Consistent marginals for the spin-(½, 2, ½) Ising branched chain with a field along z

Each cell n ∈ ℤ has spins aₙ, bₙ and cₙ of lengths ½, 2 and ½ (ħ = 1), and

H = Σₙ [aˣₙcˣₙ + cˣₙaˣₙ₊₁ + aˣₙbˣₙ − aᶻₙ − bᶻₙ − cᶻₙ].

Bound the ground-state energy per cell, e, by requiring a cluster's density matrix to look translation invariant.

Gaps and percentages come from the printed, rounded numbers, unless stated otherwise.

On the consecutive sites a₁, b₁, c₁, a₂, b₂, c₂ (written a₁…c₂), sharing each term equally among its copies gives

K = (1/2) (aˣ₁cˣ₁ + aˣ₂cˣ₂ + aˣ₁bˣ₁ + aˣ₂bˣ₂) + cˣ₁aˣ₂ − (1/2) (aᶻ₁ + aᶻ₂ + bᶻ₁ + bᶻ₂ + cᶻ₁ + cᶻ₂),

whose translates add up to H. The sectors of K begin at −3.2340 for even parity of the number of steps down from all spins up and −3.081 for odd. So e ≥ −3.2340 (bounds are verified and rounded outwards). Averaged over translations, the true state has the same reduced density matrix (marginal) on a₁b₁c₁ and a₂b₂c₂, and minimizing ⟨K⟩ under that condition raises the bound to −3.2076. To see what matters, each row below requires one more operator to have the same mean on all its copies in the cluster. Each was picked for its gain and simplicity, from up to 13 tried at that step.

operator | copies' means in the previous optimal density matrix | e ≥ | part of the full gain so far | lost if only this row is dropped (from unrounded values)
cᶻₙ | 0.406, 0.475 | −3.2230 | 42% | 41%
aˣₙcˣₙ | −0.062, −0.111 | −3.2129 | 80% | 0.2%
aᶻₙ(bᶻₙ)³ | 3.45, 3.23 | −3.2103 | 90% | 17%
aˣₙbˣₙcᶻₙ | −0.135, −0.111 | −3.2082 | 98% | 7%
aᶻₙbˣₙcˣₙ | 0.017, 0.025 | −3.2081 | 98% | 0.5%

The multipliers of these conditions add terms that cancel between translates. Rounded, they give the certificate

K′ = 0.58 aˣ₁cˣ₁ + 0.42 aˣ₂cˣ₂ + cˣ₁aˣ₂ + 0.5 aˣ₁bˣ₁ + 0.5 aˣ₂bˣ₂ − 0.5 aᶻ₁ − 0.5 aᶻ₂ − 0.5 bᶻ₁ − 0.5 bᶻ₂ − cᶻ₁ + 0.04 aᶻ₁(bᶻ₁)³ − 0.04 aᶻ₂(bᶻ₂)³ − 0.18 aˣ₁bˣ₁cᶻ₁ + 0.18 aˣ₂bˣ₂cᶻ₂ − 0.04 aᶻ₁bˣ₁cˣ₁ + 0.04 aᶻ₂bˣ₂cˣ₂.

The sectors of K′ begin at −3.2081 for even parity and −3.175 for odd. So e ≥ −3.2081. The full −3.2076 uses all the conditions, in a separate certificate.

Matrix-product states of bond dimension χ give e ≤ −3.2007 (χ = 2) and −3.2010 (χ = 4 to 32). The best product state found has −3.0945, so the correlation energy is about 0.1065. The table's three lower bounds impose no condition, equal means for the terms of H, and equal marginals. The gap from the third to −3.2010 is given relative to the correlation energy.

best cluster tried of each length | states | no condition | terms of H | marginals | gap | time
c₁…c₂ | 40 | −3.230 | −3.230 | −3.230 | 27% | 0.04 s
c₁…a₃ | 80 | −3.274 | −3.2092 | −3.2083 | 6.9% | 0.07 s
a₁…c₂ | 400 | −3.2340 | −3.2088 | −3.2076 | 6.2% | 1 s

Hence −3.2076 ≤ e ≤ −3.2010. The lower bound comes from the marginals on a₁…c₂, by a separate certificate that is not printed. On a₁…c₂, operators outside H close 15% of the gap left at −3.2088.

uncertified mean (a selection) | optimum on 6 spins | trial state
aˣₙcˣₙ | −0.086 | −0.075
cˣₙaˣₙ₊₁ | −0.086 | −0.075
aˣₙbˣₙ | −0.287 | −0.282
aᶻₙ | 0.391 | 0.400
bᶻₙ | 1.910 | 1.914
cᶻₙ | 0.447 | 0.456
aᶻₙ(bᶻₙ)³ | 3.283 | 3.361
aˣₙbˣₙcᶻₙ | −0.123 | −0.125

The optimum has entropy under 0.01 bits on a₁…c₂ but 0.36 on a₁b₁c₁, a drop that no translation-invariant state can have.

With coefficient g on O = aᶻₙ + bᶻₙ + cᶻₙ, equal marginals within a₁…c₂ and freshly optimized trial states with χ ≤ 16 give:

g | e ≥ | e ≤ | product state | gap | ⟨O⟩ at the optimum | in the trial state
−0.25 | −1.639294 | −1.639289 | −1.639076 | 2.3% | 1.068 | 1.068
−0.5 | −2.0068 | −2.0046 | −2.0001 | 49% | 1.839 | 1.807
−1 | −3.2076 | −3.2010 | −3.0945 | 6.2% | 2.748 | 2.769
−1.5 | −4.6306 | −4.6288 | −4.5000 | 1.4% | 2.905 | 2.909
−2 | −6.09603 | −6.09535 | −6.00000 | 0.71% | 2.950 | 2.951